The 4fπ level of AlH¹³⁺ at R = 0.5 bohr

An electron in ℝ³ has H = −½Δ − 13/r_A − 1/r_B in atomic units, with A and B fixed 0.5 apart. In ξ = (r_A+r_B)/0.5 and η = (r_B−r_A)/0.5, 4fπ has axial angular momentum m = 1, no node in ξ and 2 nodes in η. We enclose the 4fπ eigenvalue E.

Bounds are rounded outwards (lower ones down, upper ones up). Gaps and percentages come from the printed numbers, unless stated otherwise.

At R = 0 the level is the 4f state of charge 14, at −49/8. 2pπ, 3dπ and 4fπ never cross, so at large R they end at −169/8 (n = 2 on A), −169/18 (n = 3 on A) and −169/32 (n = 4 on A), 4fπ with parabolic numbers n₁ = 0, n₂ = 2. The united-atom series −49/8 − (91/480)R² estimates −6.1724, without proof.

With E = −8p², 2r_Ar_B(H−E) splits into
X = −∂(ξ²−1)∂ + 1/(ξ²−1) + p²(ξ²−1) − 7ξ on ξ > 1 and Y = −∂(1−η²)∂ + 1/(1−η²) + p²(1−η²) − 6η on |η| < 1.
Let α be X's lowest eigenvalue, and β Y's third. Both grow with p, and they cancel at the p of 4fπ. So any p and λ with α ≥ λ ≥ −β prove E ≥ −8p², and the reverse inequalities prove the reverse.

For a lower bound take p = 0.88 and λ = −12.7, and put ν = 7/2p = 175/44 and x = 1.76(ξ−1). Expand in Laguerre functions, f = √x e^(−x/2) Σ cₖLₖ⁽¹⁾(x), whose squared norms go as the binomials C(k+1,1). X is the diagonal 3.52(k+1) − ν(ν−1) − 7, plus D†D with D = x d/dx + x/2 − 131/44, minus 0.88/(x+3.52). D†D is a sum of squares that link neighbouring k. The last term is −1/4 plus more squares, since f²x/(x+3.52) is the minimum of (f−d)² + xd²/3.52 over a second series d with coefficients dₖ. Dropping the squares that reach k ≥ 3 can only lower X + 12.7. It leaves a diagonal tail ≥ 7.68 and this form, exact in the proof and rounded here:
−2.871c₀² + 1.297c₁² + 12.51c₂² + (2.477c₀ + 2c₁)² + 2(1.477c₁ + 3c₂)² + 0.25(c₀ − d₀)² + 0.5(c₁ − d₁)² + 0.75(c₂ − d₂)² + 0.1420(d₀ − d₁)² + 0.4261(d₁ − d₂)².
Gaussian elimination, here and below on the exact form, gives the pivots 0.392 (d₀), 3.36 (c₀), 1.01 (d₁), 2.72 (c₁), 0.988 (d₂), 2.26 (c₂). Each negative one counts an eigenvalue under λ, and with no negative pivot, α ≥ −12.7.

On series Σ (2l+1)uₗPₗ⁽¹⁾(η) of associated Legendre functions, Y − 12.7 has the form Σ C(l+1,2)[(2l+1)(l²+l−18.7)uₗ² + 6(l+2)(uₗ−uₗ₊₁)² + 0.7744(l+2)(l+3)(uₗ−uₗ₊₂)²/(2l+3)]. Dropping the squares that reach l ≥ 7 leaves a tail ≥ 37.3 and this symmetric 6×6 band matrix:
l | diagonal | to l+1 | to l+2 | pivot
1 | −30.24 | −18 | −1.859 | −30.2
2 | −93.86 | −72 | −6.638 | −83.1
3 | −12.05 | −180 | −15.49 | 48.5
4 | 693.2 | −360 | −29.57 | 67.1
5 | 2870 | −630 | – | 291
6 | 7020 | – | – | 4734
With 2 negative pivots, β ≥ 12.7 and E ≥ −8(0.88)² ≥ −6.196.

For an upper bound keep every square, but set the coefficients with k ≥ 3 or l ≥ 7 to zero, which can only raise α and β. At p = 0.875, λ = −12.75 and ν = 4, X + 12.75 gives
−3c₀² + c₁² + 12c₂² + (2.5c₀ + 2c₁)² + 2(1.5c₁ + 3c₂)² + 3(0.5c₂)² + 0.25(c₀ − d₀)² + 0.5(c₁ − d₁)² + 0.75(c₂ − d₂)² + 0.1429(d₀ − d₁)² + 0.4286(d₁ − d₂)² + 0.8571d₂²,
which is about −0.29 at (d₀, c₀, d₁, c₁, d₂, c₂) = (2, 4, −1, −3, 0, 1), so α < −12.75. Y − 12.75 gives Σ C(l+1,2)[(2l+1)(l²+l−18.75)uₗ² + 6(l+2)(uₗ−uₗ₊₁)² + 0.765625(l+2)(l+3)(uₗ−uₗ₊₂)²/(2l+3)]:
l | diagonal | to l+1 | to l+2 | pivot
1 | −30.41 | −18 | −1.838 | −30.4
2 | −94.69 | −72 | −6.563 | −84.0
3 | −14.35 | −180 | −15.31 | 45.6
4 | 688.3 | −360 | −29.23 | 21.3
5 | 2911 | −630 | – | −5304
6 | 8092 | – | – | 8325
With 3 negative pivots, β < 12.75 and E < −6.125.

Keeping N Laguerre and L Legendre terms, and tuning p, gives these bounds on E. The spreads are the distances between the two bounds on α, and on β, at the true p.
N | L | α spread | β spread | lower | upper | gap/(−E) | time
0 | 0 | – | – | −14.6 | none | – | 7 ms
2 | 4 | 1 | 0.9 | −6.78 | −5.83 | 15% | 7 ms
3 | 6 | 0.01 | 0.002 | −6.1724 | −6.1655 | 0.11% | 7 ms
4 | 8 | 0.0001 | 2×10⁻⁷ | −6.169087 | −6.169037 | 0.00081% | 7 ms
5 | 8 | 5×10⁻⁶ | 2×10⁻⁷ | −6.1690676 | −6.1690652 | 3.9×10⁻⁵% | 7 ms
6 | 8 | 4×10⁻⁷ | 2×10⁻⁷ | −6.16906674 | −6.16906645 | 4.7×10⁻⁶% | 9 ms
The first row, with no squares, solves 4p + 3.5/p − 12.25/p² = 1.25. With long cuts but one whole group of squares omitted, the bound is −11.4 without 6(1−η) (85% too low), −7.48 without D†D (21% too low), −6.38 without p²(1−η²) (3.4% too low) and −6.234 without the differences of the dₖ (1.1% too low). The estimate −6.1724 was 0.054% too low.

Uncertified, the eigenfunctions of X and Y for 4fπ have ⟨ξ⟩ = 3.996, ⟨ξ²⟩ = 18.12, ⟨η⟩ = −0.093 and ⟨η²⟩ = 0.455. So ⟨1/r_A⟩ = 4(3.996 − 0.093)/(18.12 − 0.455) = 0.884, ⟨1/r_B⟩ = 4(3.996 + 0.093)/(18.12 − 0.455) = 0.926. Their unrounded values give ⟨−½Δ⟩ = 6.25 and, by the virial theorem, dE/dR = −0.16.

Stretching AlH¹³⁺ in 4fπ, cuts that reach a gap of 0.01% before rounding give:
R | p | N | L | E
0.25 | 0.44 | 4 | 6 | [−6.1368, −6.1366]
0.5 | 0.88 | 4 | 7 | [−6.1691, −6.1690]
0.8 | 1.4 | 4 | 7 | [−6.2127, −6.2121]
1.2 | 2.1 | 4 | 8 | [−6.2049, −6.2043]
2 | 3.5 | 3 | 10 | [−5.9735, −5.9730]
4 | 6.7 | 3 | 14 | [−5.5932, −5.5930]
At R = 0.8 the level is below both its limits, so neither −49/8 nor −169/32 bounds it from below.